Lower bounds from smaller clusters, for charges (+2, −2, −1, −1, +2) of masses (∞, 10, 2, 2, 1)

Five point charges move in continuous three-dimensional space, with H = Σ pᵢ²/2mᵢ + Σᵢ<ⱼ qᵢqⱼ/rᵢⱼ and ħ = 1. Particles 1 to 5 have charges +2, −2, −1, −1, +2 and masses ∞, 10, 2, 2, 1. E is the bottom of the spectrum, with identical particles symmetric in space. Labels such as 12 name groups of particles. Bound E by splitting H.

Bounds are rounded outwards (lower ones down, upper ones up). Gaps, and percentages of them, come from the printed numbers.

If H is split into pieces, E is at least the sum of their ground energies. An attraction −g/r with kinetic energy νk²/2, where the momentum k is conjugate to the separation, has the ground energy −g²/(2ν). An isolated pair has ν = 1/mᵢ + 1/mⱼ:
attracting pairs | g | ν | energy alone
12 | 4 | 0.1 | −80
13, 14 | 2 | 0.5 | −4
25 | 4 | 1.1 | −80/11
35, 45 | 2 | 1.5 | −4/3

Drop the repulsions (15, 23, 24, 34) and divide each particle's kinetic energy equally among its attractions. Rounded down, the pairs get ν₁₂ = 0.05; ν₁₃ = ν₁₄ = 0.25; ν₂₅ = 0.3833; ν₃₅ = ν₄₅ = 7/12, so E ≥ −½[16/0.05 + 2 × 4/0.25 + 16/0.3833 + 2 × 4/(7/12)] ≥ −203.73. Better, particle 2 gives all to 12; 3 gives 0.67 to 13 and 0.33 to 35; 4 gives 0.67 to 14 and 0.33 to 45; 5 gives 0.66 to 25, 0.17 to 35 and 0.17 to 45. Then ν₁₂ = 0.1; ν₁₃ = ν₁₄ = ν₃₅ = ν₄₅ = 0.335; ν₂₅ = 0.66, and E ≥ −½[16/0.1 + 4 × 4/0.335 + 16/0.66] ≥ −116.01.

Any combination Σcₙpₙ with cⱼ − cᵢ = 1 (and c₁ = 0) is conjugate to the separation of i and j. A semidefinite program picks
k₁₂ = p₂ + 0.013p₃ + 0.013p₄ + 0.11p₅, ν₁₂ = 0.0997
k₁₃ = p₃ + 0.02p₄ + 0.104p₅, ν₁₃ = 0.369
k₁₄ = 0.02p₃ + p₄ + 0.104p₅, ν₁₄ = 0.369
k₂₅ = −0.016p₂ + 0.099p₃ + 0.099p₄ + 0.984p₅, ν₂₅ = 0.755
k₃₅ = 0.001p₂ − 0.492p₃ + 0.046p₄ + 0.508p₅, ν₃₅ = 0.499
k₄₅ = 0.001p₂ + 0.046p₃ − 0.492p₄ + 0.508p₅, ν₄₅ = 0.499
To three decimals, Σνk² is 0.1p₂² + 0.498p₃² + 0.498p₄² + 0.998p₅² − 0.001p₂·p₅ − 0.001p₃·p₄, and twice the kinetic energy is 0.1p₂² + 0.5p₃² + 0.5p₄² + p₅². Unrounded, the latter minus the former is positive semidefinite. So E ≥ −½[16/0.0997 + 2 × 4/0.369 + 16/0.755 + 2 × 4/0.499] ≥ −109.70.

A triple can also keep part of a repulsion. Each takes a positive part of the kinetic form, which fixes its three ν (rounded here, with their shares of the isolated values; the rest of each is spent in triples that lack that pair). Its energy is at least inf (hφ)/φ for its Hamiltonian h and any φ > 0 (Barta). Here log φ is a polynomial of 255 terms in compactified distances, and Bernstein expansions verify the infimum. With optimized shares:
123 (and likewise 124): potential −1.1/r₁₂ − 2/r₁₃ + 1.98/r₂₃, with ν₁₂ = 0.02750 (28%), ν₁₃ = 0.09090 (18%), ν₂₃ = 0.06035 (10%). Its pair 12 alone would have −22.00, and the triple is above −22.110.
125: potential −1.8/r₁₂ − 4/r₂₅ + 4/r₁₅, with ν₁₂ = 0.04501 (45%), ν₂₅ = 0.22225 (20%), ν₁₅ = 0.06760 (6.8%). Its pair 12 alone would have −35.99, and the triple is above −36.645.
345: potential −2/r₃₅ − 2/r₄₅ + 1/r₃₄, with ν₃₅ = 1.497 (99.8%), ν₄₅ = 1.497 (99.8%), ν₃₄ = 0.989 (99%). Its pair 35 alone would have −1.336, and the triple is above −2.025.
No attraction goes to 134, 135, 145, 235 or 245. Leftover repulsion is dropped. So E ≥ −2 × 22.110 − 36.645 − 2.025 ≥ −82.89.

From above, the separately calculated fragments 345 + 12 give E ≤ −82.01, which 300 correlated Gaussians don't improve. Relative to that energy:
pieces | E ≥ | gap | seconds
pairs, equal shares | −203.73 | 148% | –
pairs, tuned shares | −116.01 | 41% | –
pairs, mixed momenta | −109.70 | 34% | 0.04
triples | −82.89 | 1.1% | 61
Thus −82.89 ≤ E ≤ −82.01, from the row for triples. Triples close 97% of the gap that pairs leave.

The rest is uncertified. The triples' own trial energies add up to −82.02, so up to about 99% of their gap comes from bounding them, and the rest from the splitting. With the repulsions dropped, the best triples would give about −109. The last column is the loss, relative to |E|, of the best splitting without that triple and its copies.
triple | loss without it
123 (×2) | 7.3%
125 | 9.7%
345 | 1.3%